A particle in a polyomino of 21 squares

· A B C D · ·
E F G H I · ·
J K L M N O P
Q R S T U · ·

A to U are unit squares. Bound the lowest eigenvalue λ of the continuum −∇² in the lettered region, with ψ = 0 on its walls. Is the five-point finite-difference eigenvalue a bound here?

Bounds are rounded outwards (lower ones down, upper ones up). Gaps and percentages come from the printed bounds.

Enlarging the region lowers λ, so the enclosing 7×4 box gives λ ≥ π²(1/49 + 1/16) ≥ 0.8182. Rounding it into a disc of the same area 21 also lowers it (Faber–Krahn), so λ ≥ 2.4048²π/21 ≥ 0.8651. Along a wall-to-wall chord of length ℓ, the kinetic energy is at least π²/ℓ² per unit probability. Summed over the axis-parallel chords through a point, 1/ℓ² is 1/49 + 1/16 = 65/784 in K, L, M and N; 1/25 + 1/16 = 41/400 in F, G, H, I, R, S, T and U; 1/16 + 1/16 = 1/8 in A, B, C and D; 1/49 + 1/9 = 58/441 in J; 1/25 + 1/9 = 34/225 in E and Q; 1/49 + 1 = 50/49 in O and P. So λ ≥ 65π²/784 ≥ 0.8182.

The inscribed 4×4 rectangle ABCDFGHIKLMNRSTU gives λ ≤ π²/8 ≤ 1.234. A better trial state mixes the normalized ground states of two rectangles, each extended by zero: u₁ on ABCDFGHIKLMNRSTU (4×4, level 1.234) and u₂ on EFGHIJKLMNQRSTU (5×3, level 1.492). Where they overlap, (∫uᵢuⱼ, ∫∇uᵢ·∇uⱼ) is (0.828, 0.839) for u₁u₂. These are rounded to the safe side, and ψ = 5u₁ + 2u₂ has ∫ψ² ≥ 45.56 and ∫|∇ψ|² ≤ 53.598, so λ ≤ 1.177.

Hersch's method gives each shared edge its own number p, and adds p∫ψ² over that edge to the energy on one side and −p∫ψ² on the other, which changes nothing in total. Each square then separates into intervals with these Robin coefficients at their ends (∞ at walls), and λ is at least the lowest square's level. The table gives each interval's two coefficients and its ground state, with rounded constants and coordinates measured within the square, and adds up the exact levels, each rounded down.

square | x ends: ground state | y ends: ground state | level ≥
A | (∞, −0.41): sin(1.26x) | (−1.17, ∞): sinh(0.726(1−y)) | 1.575 − 0.528 = 1.047
B | (0.41, 0.12): cos(0.700x − 0.53) | (−0.81, ∞): sin(0.741(1−y)) | 0.489 + 0.548 = 1.037
C | (−0.12, 0.84): cos(0.704x + 0.17) | (−0.81, ∞): sin(0.741(1−y)) | 0.496 + 0.548 = 1.044
D | (−0.84, ∞): sin(0.682(1−x)) | (−0.8, ∞): sin(0.759(1−y)) | 0.464 + 0.576 = 1.040
E | (∞, −1.34): sinh(1.05x) | (−0.16, ∞): sin(1.46(1−y)) | −1.093 + 2.136 = 1.043
F | (1.34, −0.36): sin(0.611x + 0.43) | (−0.12, 1.17): cos(0.816y + 0.15) | 0.372 + 0.665 = 1.037
G | (0.36, 0.13): cos(0.678x − 0.49) | (−0.04, 0.81): cos(0.763y + 0.052) | 0.459 + 0.582 = 1.041
H | (−0.13, 0.75): cos(0.656x + 0.20) | (−0.02, 0.81): cos(0.779y + 0.026) | 0.430 + 0.607 = 1.037
I | (−0.75, ∞): sin(0.845(1−x)) | (−0.22, 0.8): cos(0.581y + 0.36) | 0.713 + 0.337 = 1.050
J | (∞, −0.91): sin(0.515x) | (0.74, 0.16): cos(0.879y − 0.70) | 0.265 + 0.773 = 1.038
K | (0.91, −0.28): sin(0.556x + 0.55) | (0.75, 0.12): cos(0.858y − 0.72) | 0.308 + 0.735 = 1.043
L | (0.28, 0.13): cos(0.626x − 0.42) | (0.76, 0.04): cos(0.806y − 0.76) | 0.391 + 0.649 = 1.040
M | (−0.13, 0.72): cos(0.643x + 0.20) | (0.76, 0.02): cos(0.791y − 0.77) | 0.412 + 0.625 = 1.037
N | (−0.72, 2.97): sin(0.252(1−x) + 0.085) | (0.96, 0.22): cos(0.989y − 0.77) | 0.063 + 0.978 = 1.041
O | (−2.97, 2.98): sinh(2.97(1−x) + 3.2) | (∞, ∞): sin(πy) | −8.821 + 9.869 = 1.048
P | (−2.98, ∞): sinh(2.96(1−x)) | (∞, ∞): sin(πy) | −8.787 + 9.869 = 1.082
Q | (∞, −0.89): sin(0.568x) | (∞, −0.74): sin(0.861y) | 0.322 + 0.740 = 1.062
R | (0.89, −0.25): sin(0.585x + 0.58) | (∞, −0.75): sin(0.845y) | 0.342 + 0.713 = 1.055
S | (0.25, 0.14): cos(0.612x − 0.39) | (∞, −0.76): sin(0.828y) | 0.374 + 0.686 = 1.060
T | (−0.14, 0.67): cos(0.608x + 0.23) | (∞, −0.76): sin(0.828y) | 0.369 + 0.686 = 1.055
U | (−0.67, ∞): sin(0.963(1−x)) | (∞, −0.96): sin(0.345y) | 0.927 + 0.119 = 1.046

Hence λ ≥ 1.037, set by B, F, H and M. Subdividing tightens this. Each row below uses the optimal p on its grid for the lower bound, and Rayleigh–Ritz with piecewise biquadratic functions for the upper one. Graded parts grow as 1:3:5:… from both ends.

parts per side | numbers p | functions | lower | upper | gap/upper | time
1 | 31 | 63 | 1.042 | 1.066 | 2.3% | 20 ms
2 equal | 146 | 293 | 1.049 | 1.064 | 1.4% | 30 ms
4 equal | 628 | 1257 | 1.0556 | 1.0619 | 0.59% | 0.1 s
8 equal | 2600 | 5201 | 1.0586 | 1.0615 | 0.27% | 0.3 s
8 graded | 2600 | 5201 | 1.0598 | 1.0613 | 0.14% | 0.3 s
16 graded | 10576 | 21153 | 1.06077 | 1.06118 | 0.039% | 2.0 s

The certificate's 1.037 closes 88% of the gap between Faber–Krahn's 0.8651 and the upper bound 1.06118.

On a box, the five-point Laplacian always underestimates λ. On this region it gives, in floating point:

spacing | inner points | eigenvalue | verdict
1/2 | 63 | 1.06709 | too high
1/3 | 157 | 1.06674 | too high
1/4 | 293 | 1.06574 | too high
1/6 | 691 | 1.06432 | too high
1/8 | 1257 | 1.06349 | too high
1/12 | 2893 | 1.06264 | too high
1/16 | 5201 | 1.06221 | too high
1/24 | 11833 | 1.06180 | too high

So it is not a lower bound here.